Quantum Max Cut on a triangle-free graph with 11 vertices and 16 edges

On 11 qubits, hᵢⱼ = (1 − SWAPᵢⱼ)/2 projects on a singlet. Bound the top eigenvalue λ of Σ hᵢⱼ over the 16 edges 1–2, 1–11, 2–3, 2–8, 3–4, 3–6, 4–5, 4–9, 5–6, 5–11, 6–7, 7–8, 7–10, 8–9, 9–10, 10–11.

Bounds are rounded outwards (lower ones down, upper ones up). Percentages come from the printed bounds, and the share of λ that the matching achieves is rounded down.

Any state's score bounds λ from below. A maximum cut, {1,4,6,8,10} | {2,3,5,7,9,11}, misses 2–3, 5–11, and scores 14/2 as a product state. Singlets on the matching 2–8, 3–6, 4–9, 5–11, 7–10 leave 1/4 on the other edges, and score 5 + 11/4 = 7.75.

From above, a star of d edges has Σh ≤ (d+1)/2, so the positive parts of 2⟨h⟩ − 1 form a fractional matching. Its dual, yᵢ + yⱼ ≥ 1 with y = 1/2 on every vertex, gives λ ≤ (16 + 5.5)/2 = 10.75.

Squares of Hermitian operators are nonnegative, and expand by h² = h and {hᵢⱼ, hᵢₖ} = (hᵢⱼ + hᵢₖ − hⱼₖ)/2. Images are under the 8 symmetries generated by (4 6)(7 9), (2 11)(3 5)(8 10) and (3 8)(4 7)(5 10)(6 9).
  (3 − 2(h₁,₂ + h₁,₁₁))² = 9 − 6(h₁,₂ + h₁,₁₁) − 2h₂,₁₁, weight 1
  (2 − (h₁,₂ + h₂,₃ + h₂,₈))² = 4 − 2(h₁,₂ + h₂,₃ + h₂,₈) − 0.5(h₁,₃ + h₁,₈ + h₃,₈), weight 3, 2 images
  (2 − (h₂,₃ + h₃,₄ + h₃,₆))² = 4 − 2(h₂,₃ + h₃,₄ + h₃,₆) − 0.5(h₂,₄ + h₂,₆ + h₄,₆), weight 3, 4 images
  (2 − (h₃,₄ + h₄,₅ + h₄,₉))² = 4 − 2(h₃,₄ + h₄,₅ + h₄,₉) − 0.5(h₃,₅ + h₃,₉ + h₅,₉), weight 3, 4 images
The weighted sum is ≥ 0, with constant 9 + 2×3×4 + 4×3×4 + 4×3×4 = 129. Dropping non-edges, each coefficient of −h should reach 12:
  1–2, 1–11: 6 + 3×2 = 12
  2–3, 2–8, 5–11, 10–11: 2×3×2 = 12
  8 edges like 3–4: 2×3×2 = 12
  4–9, 6–7: 2×3×2 = 12
So λ ≤ 129/12 = 10.75.

Diagonalization certifies 9.5872 ≤ λ ≤ 9.5873. Measured from the lower end, the stars are 12% off and these squares 12%. At level k of a hierarchy, a semidefinite program finds the best sum of squares of degree-k polynomials in Paulis or swaps:
  Pauli level 1 (15 moments): λ ≤ 14.2275, 48% off
  swap level 1 (183 moments): λ ≤ 10.0583, 4.9% off
  Pauli level 2 (183 moments, 0.2 s): λ ≤ 9.8376, 2.6% off
  swap level 1 plus products of two edges (601 moments, 0.7 s): λ ≤ 9.6058, 0.19% off

Uncertified ⟨h⟩ at swap level 1 (in brackets, the top eigenstate), for one edge of each symmetry class: 0.71 (0.72) on 1–2, 0.56 (0.45) on 2–3, 0.66 (0.71) on 3–4, 0.55 (0.35) on 4–9. The relaxation puts 17.773 on the 55 pairs within {1…11}, where a total spin ≥ 1/2 allows (11 − 1)(11 + 3)/8 = 17.5. That constraint alone gives 9.9837, closing 16% of the gap.

Total spin 11/2 scores 0. For each lower total spin S, the top eigenvalue, and its bound from swap level 1 with ⟨hS²⟩ = S(S+1)⟨h⟩ imposed:
  S = 9/2, irrep [10,1], dimension 11 − 1 = 10: x/2 ≈ 2.781, where x² − 7x + 8 = 0; bound 2.912
  S = 7/2, irrep [9,2], dimension 55 − 11 = 44: 5.263; bound 5.625
  S = 5/2, irrep [8,3], dimension 165 − 55 = 110: 7.311; bound 7.709
  S = 3/2, irrep [7,4], dimension 330 − 165 = 165: 8.642; bound 9.147
  S = 1/2, irrep [6,5], dimension 462 − 330 = 132: 9.587; bound 9.979
Only S = 1/2 has a bound reaching λ.

By the printed squares alone, the matching achieves 7.75/10.75 ≥ 72.0% of λ. With an integral matching the star formula would read (16 + 5)/2 = 10.5, which the squares miss but diagonalization confirms.